Low levels of a potential that changes its power in six dimensions, bounded by tangent power laws

In the continuum in six dimensions, H = −∇² + V(r) (ħ = 1, mass ½), with V(r) = 0.5√(1 + r). A level (n,ℓ) has n radial nodes and angular momentum ℓ. Bound (0,0), (0,1), (1,1), (0,3), (2,0), (1,2), (0,4), (2,1) and (3,0), with errors relative to each level's kinetic energy.

Bounds are rounded outwards (lower ones down, upper ones up). Errors and gaps come from the printed numbers.

Here V′ = 0.25/√(1 + r) is positive, and V″ = −0.125/(1 + r)^(3/2). If V is a convex function of h(r), each tangent c + a h lies below V and bounds every level from below, by min–max. Concavity gives upper bounds. Any contact radius t is valid. The tables round the best t, and give the tangent's a and c, the level in the potential a h, and the bound that results. Errors are measured from the middle of the node count's intervals, in the last table.

For h = −1/r, rV″ + 2V′ = 0.125(4 + 3r)/(1 + r)^(3/2) is positive, so V is convex in h. Then a = 0.25t²/√(1 + t) and c = 0.25(2 + 3t)/√(1 + t). The Coulomb levels give E ≥ c − 0.25a²/N², with N = n + ℓ + 2.5. This is best where t³V′ = 0.25t³/√(1 + t) equals 2N².
level | N | t | a | c | level of a h | lower | error
(0,0) | 2.5 | 5 | 2.5516 | 1.7351 | −0.2604 | 1.474 | 23%
(0,1) | 3.5 | 6.4 | 3.7643 | 1.9483 | −0.2892 | 1.659 | 16%
(1,1) | 4.5 | 7.8 | 5.1273 | 2.1406 | −0.3246 | 1.816 | 37%
(0,3) | 5.5 | 9.2 | 6.6255 | 2.3170 | −0.3628 | 1.954 | 11%
(2,0) | 4.5 | 7.8 | 5.1273 | 2.1406 | −0.3246 | 1.816 | 58%
(1,2) | 5.5 | 9.2 | 6.6255 | 2.3170 | −0.3628 | 1.954 | 30%
(0,4) | 6.5 | 10.5 | 8.128 | 2.4697 | −0.3909 | 2.078 | 9.1%
(2,1) | 5.5 | 9.2 | 6.6255 | 2.3170 | −0.3628 | 1.954 | 49%
(3,0) | 5.5 | 9.2 | 6.6255 | 2.3170 | −0.3628 | 1.954 | 65%

For h = r², rV″ − V′ = −0.125(2 + 3r)/(1 + r)^(3/2) is negative, so V is concave in h. Then a = 0.125/(t√(1 + t)) and c = 0.125(4 + 3t)/√(1 + t). The oscillator gives E ≤ c + M√a, with M = 4n + 2ℓ + 6. This is best where t³V′ = 0.25t³/√(1 + t) equals 0.5M².
level | M | t | a | c | level of a h | upper | error
(0,0) | 6 | 5.7 | 0.008472 | 1.0190 | 0.5523 | 1.572 | 14%
(0,1) | 8 | 7.1 | 0.006186 | 1.1112 | 0.6292 | 1.741 | 10%
(1,1) | 12 | 9.8 | 0.0038813 | 1.27041 | 0.74760 | 2.019 | 20%
(0,3) | 12 | 9.8 | 0.0038813 | 1.27041 | 0.74760 | 2.019 | 7.1%
(2,0) | 14 | 11.1 | 0.0032374 | 1.3404 | 0.7966 | 2.137 | 27%
(1,2) | 14 | 11.1 | 0.0032374 | 1.3404 | 0.7966 | 2.137 | 17%
(0,4) | 14 | 11.1 | 0.0032374 | 1.3404 | 0.7966 | 2.137 | 5.9%
(2,1) | 16 | 12.3 | 0.0027866 | 1.4019 | 0.8446 | 2.247 | 25%
(3,0) | 18 | 13.5 | 0.0024316 | 1.4608 | 0.8876 | 2.349 | 30%

For h = √r, rV″ + V′/2 = 0.125/(1 + r)^(3/2) is positive, so V is convex in h. Then a = 0.5√t/√(1 + t) and c = 0.5/√(1 + t). By scaling, E ≥ c + ε a^(4/5), where ε is a node-count bound for −∇² + √r.
level | ε | t | a | c | level of a h | lower | error
(0,0) | 2.4885 | 5.4 | 0.459279 | 0.19764 | 1.33536 | 1.5330 | 0.93%
(0,1) | 2.8118 | 6.9 | 0.467284 | 0.17789 | 1.52985 | 1.7077 | 0.57%
(1,1) | 3.242 | 9.1 | 0.474602 | 0.15733 | 1.78598 | 1.9433 | 1.0%
(0,3) | 3.3303 | 9.6 | 0.475831 | 0.15357 | 1.83842 | 1.9919 | 0.30%
(2,0) | 3.3963 | 9.9 | 0.476513 | 0.15145 | 1.87701 | 2.0284 | 1.5%
(1,2) | 3.4676 | 10.3 | 0.477364 | 0.14874 | 1.91915 | 2.0678 | 0.75%
(0,4) | 3.5493 | 10.8 | 0.4783446 | 0.1455556 | 1.9675936 | 2.11314 | 0.20%
(2,1) | 3.6044 | 11.2 | 0.479070 | 0.14315 | 2.00056 | 2.1437 | 1.1%
(3,0) | 3.7412 | 12 | 0.480384 | 0.13868 | 2.08105 | 2.2197 | 1.4%

For h = r, V″ = −0.125/(1 + r)^(3/2) is negative, so V is concave in h. Then a = 0.25/√(1 + t) and c = 0.25(2 + t)/√(1 + t). By scaling, E ≤ c + ε a^(2/3), where ε is a node-count bound for −∇² + r.
level | ε | t | a | c | level of a h | upper | error
(0,0) | 3.8176 | 5.5 | 0.09806 | 0.7354 | 0.8118 | 1.548 | 4.7%
(0,1) | 4.6582 | 7 | 0.08839 | 0.7955 | 0.9243 | 1.720 | 3.4%
(1,1) | 5.9858 | 9.4 | 0.0775217 | 0.88375 | 1.08827 | 1.973 | 7.3%
(0,3) | 6.1487 | 9.7 | 0.0764272 | 0.89420 | 1.10734 | 2.0016 | 2.3%
(2,0) | 6.5416 | 10.4 | 0.074044 | 0.9181 | 1.1535 | 2.072 | 10%
(1,2) | 6.6697 | 10.6 | 0.073403 | 0.9249 | 1.1693 | 2.095 | 6.3%
(0,4) | 6.8285 | 10.9 | 0.0724714 | 0.93488 | 1.18696 | 2.1219 | 2.0%
(2,1) | 7.1899 | 11.6 | 0.0704295 | 0.95784 | 1.22619 | 2.185 | 9.2%
(3,0) | 7.7098 | 12.6 | 0.067791 | 0.9897 | 1.2818 | 2.272 | 11%

A validated node count gives the true levels. They are shown with the gap between the best bounds above, the uncertified kinetic energy and mean radius, and the local power 1 + rV″/V′ there:
level | E between | envelope gap | ⟨T⟩ | ⟨r⟩ | power
(0,0) | 1.53548 and 1.53549 | 5.6% | 0.267 | 5.56 | 0.58
(0,1) | 1.70944 and 1.70945 | 4.0% | 0.306 | 7.00 | 0.56
(1,1) | 1.94686 and 1.94687 | 8.3% | 0.357 | 9.44 | 0.55
(0,3) | 1.99300 and 1.99301 | 2.6% | 0.367 | 9.68 | 0.55
(2,0) | 2.03396 and 2.03397 | 12% | 0.375 | 10.5 | 0.54
(1,2) | 2.07067 and 2.07068 | 7.1% | 0.384 | 10.7 | 0.54
(0,4) | 2.113942 and 2.113944 | 2.2% | 0.393 | 11.0 | 0.54
(2,1) | 2.14815 and 2.14816 | 10% | 0.399 | 11.7 | 0.54
(3,0) | 2.22565 and 2.22566 | 13% | 0.415 | 12.8 | 0.54

Of the eight steps between these levels in order of energy, the envelopes prove (0,0) < (0,1), (0,1) < (1,1), (1,1) < (0,3), (0,3) < (2,0), (1,2) < (0,4), (0,4) < (2,1) and (2,1) < (3,0).